A two-dimensional donor with Rashba and Dresselhaus couplings, in a Zeeman field

In effective atomic units, H = ½p² + 1.75σ_xp_y − 1.25σ_yp_x − ½σ_z − 1/r, with Pauli matrices σ. The Rashba and Dresselhaus constants are 1.5 and 0.25, with x along [110]. Enclose E, the lowest level with J_z = L_z + σ_z/2 ≡ −1/2 mod 2, in the 2D continuum.

Bounds, including intermediate ones, are rounded outwards (lower ones down, upper ones up). Gaps and percentages come from the printed numbers.

Without the attraction, H₀ has the lowest band ½p² − √((1.75p_y)² + (1.25p_x)² + 0.5²). At its minimum the spin makes an angle with the field whose cosine is 8/49, and the energy is E₀ = −1.75²/2 − 0.5²/6.125 ≈ −1.57207.

Absorbing the coupling into a matrix gauge field costs at most (1.5625 + 3.0625)/2, so the diamagnetic inequality gives E ≥ −2 − 2.3125 − 0.5 = −4.8125. Giving 0.265p² to the attraction puts its lowest level in this sector, n = 1/2, at −2/0.53. Then the band of H₀ − 0.265p² starts at −1.75²/0.94 − 0.47·0.5²/6.125 ≥ −3.278. Together, E ≥ −7.052. From above, the trial function e^(−λr) with n, m, spin = 1/2, 0, ↓ has ⟨H⟩ = 0.5λ² − 2λ + 0.5, and λ = 2 gives E ≤ −1.5.

To prove E ≥ ε, show that H − ε has no negative eigenvalue. For a share t of the kinetic energy, write H − ε = [t(p² + λ²)/2 − 1/r] + W. The bracket is diagonal in the Sturmians, which are Coulomb functions with the common exponent λ and ⟨1/r⟩ = 1. Its entries are tλn − 1, with n = radial nodes + |m| + ½, so only the first few are negative. If W ≥ 0, then W ≥ WP(PWP)⁻¹PW for any projector P (Aronszajn), and with P on a few Sturmians that leaves a finite matrix. For one function φ, with w = ⟨s, Wφ⟩ on each Sturmian s, the determinant changes sign, so that one negative eigenvalue is lifted, if ⟨φ, Wφ⟩ + Σw²/(tλn − 1) < 0. Sturmians left out of a table have w = 0.

Take t = 0.41, λ = 3 and ε = −4.47. Then the band of H₀ − 0.205p² starts at −1.75²/1.18 − 0.59·0.5²/6.125 ≥ −2.61943. That is at least ε + tλ²/2 = −2.625, so W ≥ 0. For the single Sturmian φ with n, m, spin = 1/2, 0, ↓,
  Wφ = [0.885/r − 0.03 + 1.75σ_xp_y − 1.25σ_yp_x − ½σ_z]φ.
The table has each operator's element between s and φ at λ = 1. By scaling, w is their sum with the weights −0.03/3 = −0.01, 1.75, −1.25 and −0.5/3 ≈ −0.16667, plus 0.885 for s = φ.
s (n, m, spin) | overlap | σ_xp_y | σ_yp_x | σ_z | w | tλn − 1 | w²/(tλn − 1)
1/2, 0, ↓ | 1/2 | 0 | 0 | −1/2 | 0.9633 | −0.385 | −2.410
3/2, 0, ↓ | −1/2 | 0 | 0 | 1/2 | −0.07834 | 0.845 | 0.0073
3/2, 1, ↑ | 0 | √2/4 | √2/4 | 0 | 0.1768 | 0.845 | 0.03699
3/2, −1, ↑ | 0 | −√2/4 | √2/4 | 0 | −1.061 | 0.845 | 1.332
The last column and ⟨φ, Wφ⟩ = 0.9633 add up to −0.070 < 0. That lifts the bracket's only negative entry, so E ≥ −4.47.

A mixture φ = Σ c·s does better, at t = 0.34, λ = 3 and ε = −3.92. Then the band of H₀ − 0.17p² starts at −1.75²/1.32 − 0.66·0.5²/6.125 ≥ −2.34702. That covers ε + tλ²/2 = −2.39. With ⟨X⟩ for ⟨s, Xφ⟩ at λ = 3,
  w = ⟨s, Wφ⟩ = 1.98·n·c − 0.58⟨1⟩ + 1.75⟨σ_xp_y⟩ − 1.25⟨σ_yp_x⟩ − 0.5⟨σ_z⟩.
s (n, m, spin) | c | ⟨1⟩ | ⟨σ_xp_y⟩ | ⟨σ_yp_x⟩ | ⟨σ_z⟩ | w | tλn − 1 | w²/(tλn − 1)
1/2, 0, ↓ | 20 | 3.333 | −2.475 | 1.768 | −3.333 | 12.99 | −0.49 | −344.4
3/2, 0, ↓ | 0 | −3.333 | 0 | 0 | 3.333 | 0.2666 | 0.53 | 0.13
3/2, 1, ↑ | −1 | −0.5000 | 7.071 | 7.071 | −0.5000 | 1.106 | 0.53 | 2.308
3/2, −1, ↑ | 6 | 3.000 | −7.071 | 7.071 | 3.000 | −6.633 | 0.53 | 83.01
5/2, 0, ↓ | 0 | 0 | 2.475 | −1.768 | 0 | 6.541 | 1.55 | 27.60
5/2, 1, ↑ | 0 | 0.2887 | 0 | 0 | 0.2887 | −0.3118 | 1.55 | 0.063
5/2, −1, ↑ | 0 | −1.732 | 0 | 0 | −1.732 | 1.871 | 1.55 | 2.258
5/2, 2, ↓ | 0 | 0 | −0.8660 | 0.8660 | 0 | −2.598 | 1.55 | 4.355
5/2, −2, ↓ | 0 | 0 | −5.196 | −5.196 | 0 | −2.598 | 1.55 | 4.355
Here Σ cw = 218.9 and the last column sums to −220.3. Their total is negative, so E ≥ −3.92.

Now P takes all Sturmians with n ≤ N. The upper bound is Rayleigh–Ritz's in the same shells, with its own λ, and both are checked in interval arithmetic.
N | functions | λ | t | lower | upper | gap/binding | seconds, given λ
1/2 | 1 | 3 | 0.41 | −4.47 | −1.5 | 1.4 | 0.009
3/2 | 4 | 2.7 | 0.38 | −3.90 | −3.56 | 0.16 | 0.009
5/2 | 9 | 2.7 | 0.36 | −3.772 | −3.715 | 0.026 | 0.009
9/2 | 25 | 2.7 | 0.36 | −3.75142 | −3.75031 | 5.1e-4 | 0.01
13/2 | 49 | 2.7 | 0.36 | −3.7510534 | −3.751032 | 9.8e-6 | 0.01
19/2 | 100 | 2.7 | 0.36 | −3.751046673 | −3.751046621 | 2.4e-8 | 0.02
With E₀ = −2465/1568, the binding energy obeys 2.178980294 ≤ E₀ − E ≤ 2.178980347, and relative gaps use its lower end. The earlier lower bounds fall short of the best upper one by 49% (diamagnetic inequality), 151% (shared kinetic energy), 33% (one-function projection) and 7.8% (mixture).

Perturbation theory from −2 adds 0.5 at first order, and −2.3125 (|m| = 1) at second order. Its total, −3.8125, is below the best lower bound by 2.8% of the binding energy.

Keeping only the lowest angular momenta, at N = 9/2 and the same λ, with t searched afresh:
max abs(m) | its weight in ψ at N = 19/2 (uncertified) | lower | upper
0 | 0.6287 | −4.41 | −1.4
1 | 0.3538 | −3.800 | −3.688
2 | 0.0145 | −3.7560 | −3.739
3 | 0.0029 | −3.75163 | −3.7499

The best Ritz function's moments (uncertified), with the first trial's in brackets, are ⟨1/r⟩ ≈ 4.11 (4.00), ⟨r⟩ ≈ 0.477 (0.500), ⟨σ_xp_y⟩ ≈ −1.58 (0), ⟨σ_yp_x⟩ ≈ 0.727 (0) and ⟨σ_z⟩ ≈ −0.286 (−1.00).

Varying a factor on the coupling:
factor | E₀ | binding at least | at most
0.3 | −0.5 | 1.3011 | 1.3012
0.7 | −0.8336 | 1.9251 | 1.9253
1 | −2465/1568 | 2.1789 | 2.1790
1.4 | −3.022 | 2.4045 | 2.4046

The sector's lowest level of H + gσ_z is concave in g, and its slope is the mean ⟨σ_z⟩. So the chords between lower bounds at ±g and E ≤ −3.751046621 enclose that mean.
g | lower at g | lower at −g | mean ≥ | ≤
0.1 | −3.781107915 | −3.723835814 | −0.301 | −0.272
0.01 | −3.753925880 | −3.748195973 | −0.2880 | −0.2850
0.002 | −3.751620237 | −3.750474250 | −0.28681 | −0.28618